Weighted clusters for the spin-1/2 Heisenberg model on a partly triangle-decorated hyperhoneycomb lattice, J = (−0.3, 0.4, −1)

Spins 1/2 sit on the infinite hyperhoneycomb lattice with an extra site joined to both ends of each bond of one kind. Its 3D cell has six sites (A1 to A4, B1, B2), and A2(0,1,0) is A2 shifted by (0,1,0) cells. Each cell's ten bonds form three symmetry classes:
class 1, J₁ = −0.3: A1–A4, A2–A3 (original bonds, making dimers)
class 2, J₂ = 0.4: A1–B1, A2–B2, A3–B2, A4–B1 (making three-site paths)
class 3, J₃ = −1: A1–A2, A1–A2(0,1,0), A3–A4(0,0,−1), A3–A4(1,0,−1) (original bonds, making chains)
H = Σ J Sᵢ·Sⱼ counts each bond once, with ħ = 1. Bound the ground-state energy per site, e.

Bounds are rounded outwards (lower ones down, upper ones up). Unless stated otherwise, gaps and percentages come from the printed numbers.

Let c₁, c₂, c₃ be the means of ⟨S·S⟩ over each class. Then e = −0.1 c₁ + (4/15)c₂ − (2/3)c₃. Adding angular momenta shows −c₁ ≥ −1/4 on a bond, −c₃ ≥ −1/4 on a bond and 2c₂ ≥ −1 on a two-arm star (B1, A1, A4). Multiplying by 0.1, 2/3 and 2/15 and summing gives e ≥ −0.3250.

Any state bounds e from above. These repeat a unit along the given cell vectors, perhaps with commuting or disjoint gates on top, so that interval arithmetic can evaluate them on the infinite lattice.
optimized unit | repeated by | e ≤
six unentangled spins | (1,0,0) (0,1,0) (0,0,1) | −0.2583
six spins with 10 commuting gates exp(−iθSᶻSᶻ), one a bond, in local axes | (1,0,0) (0,1,0) (0,0,1) | −0.2793
one 12-site cluster | (1,0,0) (0,2,0) (0,1,−1) | −0.2820
one 12-site cluster joined by three 4-site gates | (1,0,0) (0,2,0) (0,1,−1) | −0.2842

For Anderson's cluster bound, spread one cell's total couplings, −0.6 for c₁, 1.6 for c₂ and −4 for c₃, over the matching terms in a cluster, to make an operator W. Averaged over its symmetry copies, ⟨W⟩ = 6e in the ground state, so e ≥ λ/6 for its lowest eigenvalue λ. The weights can be tuned, and other terms added with weights that cancel over equivalent places, since neither changes that average. These are six of 45 clusters tried with tuned weights, each the best trade-off of bound and simplicity in its size range, except IV, picked as a weaker contrast:
I, A1 with its four neighbours: A1, B1, A4, A2, A2(0,1,0)
II, a class-3 bond with its six neighbours: A1, A2, B1, B2, A3, A4, A1(0,−1,0), A2(0,1,0)
III, A1 with its four neighbours and six further sites: A1, B1, A4, A2, A2(0,1,0), B2, B2(0,1,0), A3, A3(0,1,0), A3(0,0,1), A3(−1,0,1)
IV, B1 with its two neighbours and eight further sites: B1, A1, A4, A2, A2(0,1,0), A3(0,0,1), A3(−1,0,1), B2, B2(0,1,0), B2(0,0,1), B2(−1,0,1)
V, A1 with its four neighbours and eight further sites: A1, B1, A4, A2, A2(0,1,0), B2, B2(0,1,0), A3, A3(0,1,0), A3(0,0,1), A3(−1,0,1), A1(0,1,0), A1(0,−1,0)
VI, A1 with its four neighbours and ten further sites: A1, B1, A4, A2, A2(0,1,0), B2, B2(0,1,0), A3, A3(0,1,0), A3(0,0,1), A3(−1,0,1), A1(0,1,0), A1(0,−1,0), B1(0,1,0), B1(0,−1,0)

The table has certified lower bounds on e, with the number of free weights in brackets. The gap is from a row's best bound to the best trial state's energy, relative to that energy's magnitude, 0.2842.
cluster | sites | bonds by class | equal weights | tuned weights | added pair terms | added four-site terms | gap | seconds
I | 5 | 1+2+2 | −0.3081 | −0.3033 (1) | none free | none free | 6.7% | <0.1
II | 8 | 2+4+3 | −0.3057 | −0.2978 (2) | −0.2961 (4) | −0.2960 (10) | 4.2% | 0.2
III | 11 | 3+6+4 | −0.3028 | −0.2950 (5) | −0.2918 (11) | −0.2917 (47) | 2.6% | 2
IV | 11 | 1+6+4 | −0.3112 | −0.2968 (1) | −0.2935 (2) | none free | 3.3% | 0.4
V | 13 | 3+6+6 | −0.3014 | −0.2941 (6) | −0.2904 (17) | not run | 2.2% | 2
VI | 15 | 3+8+6 | −0.3049 | −0.2935 (7) | −0.2900 (25) | not run | 2.0% | 32
On VI, tuned weights close 55% of the gap from −0.3049 and added pair terms 17%.

Number the sites of V from 1 to 13. Each row's terms share its weight evenly.
for | terms | equal weight | mean in a ground state of that W | tuned weight
c₁ | 1–3 | −0.2 | 0.247 | −0.32
c₁ | 4–8, 5–9 | −0.4 | 0.230 | −0.28
c₂ | 1–2 | 4/15 | −0.400 | 0.54
c₂ | 2–3 | 4/15 | −0.419 | 0.38
c₂ | 4–6, 5–7 | 8/15 | −0.347 | 0.5
c₂ | 6–8, 7–9 | 8/15 | −0.582 | 0.18
c₃ | 1–4, 1–5 | −4/3 | 0.229 | −2.64
c₃ | 3–10, 3–11 | −4/3 | 0.243 | −0.84
c₃ | 4–13, 5–12 | −4/3 | 0.242 | −0.52
Equal weights let c₂ be −0.582 on 6–8 but −0.347 on the equivalent 4–6. Tuning gives these two terms the weights 0.090 and 0.25, and both means become −0.430 in a mixture of the tuned W's lowest states. For total Sᶻ = 3/2, 5/2, 7/2, 9/2, 11/2, W's lowest levels are −1.7642, −1.7642, −1.7642, −1.5658, −1.3384, and no other sector goes below the least of them. With these rounded weights, interval Cholesky factorization proves W ≥ −1.7643, so e ≥ −0.2941.

That optimum still tells apart operators that the lattice makes equivalent. Added terms equalize the sets (a), (b) and (c) in turn, each the best of up to four tried, using seven of the eleven further free weights.
set | added terms | mean just before its turn | weight
(a) | S·S on 1–6, 1–7 | −0.266 | −0.33
(a) | S·S on 2–4, 2–5 | −0.263 | −0.03
(a) | S·S on 2–10, 2–11 | −0.230 | 0.38
(a) | S·S on 6–13, 7–12 | −0.263 | −0.02
(b) | S·S on 1–8, 1–9 | 0.217 | −0.62
(b) | S·S on 1–10, 1–11 | 0.232 | 0.16
(b) | S·S on 3–4, 3–5 | 0.224 | 0.07
(b) | S·S on 8–13, 9–12 | 0.238 | 0.39
(c) | S·S on 2–12, 2–13 | −0.190 | 0.14
(c) | S·S on 4–7, 5–6 | −0.242 | −0.14
The nine earlier weights are now 0.08, −0.68, 0.81, 0.37, 0.39, 0.03, −3.55, 0.11, −0.56. With this rounding, W ≥ −1.7429, so e ≥ −0.2905, a gain of 0.0036. With unrounded weights, the three steps bring 42%, 42% and 16% of the gain. The table's −0.2904 comes from a separate certificate, with all 17 free weights tuned to seven decimals.

The best lower bound is the table's entry for VI with added pair terms, whose certificate isn't printed. So −0.2900 ≤ e ≤ −0.2842, which is 0.0259 to 0.0317 below the unentangled state's −0.2583. Quantum Monte Carlo on 864 sites at temperature 1/40 gives an uncertified −0.2869 ± 0.0001, 53% of the way from the lower bound to the upper.
uncertified mean | optimum of cluster VI | best trial state | difference × coefficient in e
c₁ | 0.2466 | 0.2457 | 0.0001
c₂ | −0.4146 | −0.4094 | 0.0014
c₃ | 0.2320 | 0.2258 | 0.0041
The last column adds up to 0.0056, which differs from cluster VI's gap of 0.0058 owing to rounding.

Retuning cluster V, without added terms, at other values of J₁ gives these bounds, beside its uncertified means:
J₁ | e ≥ | c₁ | c₂ | c₃
−0.9 | −0.3433 | 0.25 | −0.43 | 0.23
−0.7 | −0.3269 | 0.25 | −0.43 | 0.23
−0.5 | −0.3104 | 0.25 | −0.43 | 0.23
−0.1 | −0.2778 | 0.24 | −0.43 | 0.23
0.1 | −0.2617 | 0.24 | −0.43 | 0.23
0.5 | −0.2580 | −0.28 | −0.19 | 0.24
Used as a trial state at another J₁, the original ground state has energy e + ((1/3)c₁)(J₁ + 0.3), which can't be below that row's bound. Since e ≤ −0.2842, J₁ = 0.1 gives c₁ ≥ (−0.2617 + 0.2842)/(2/15) ≥ 0.168.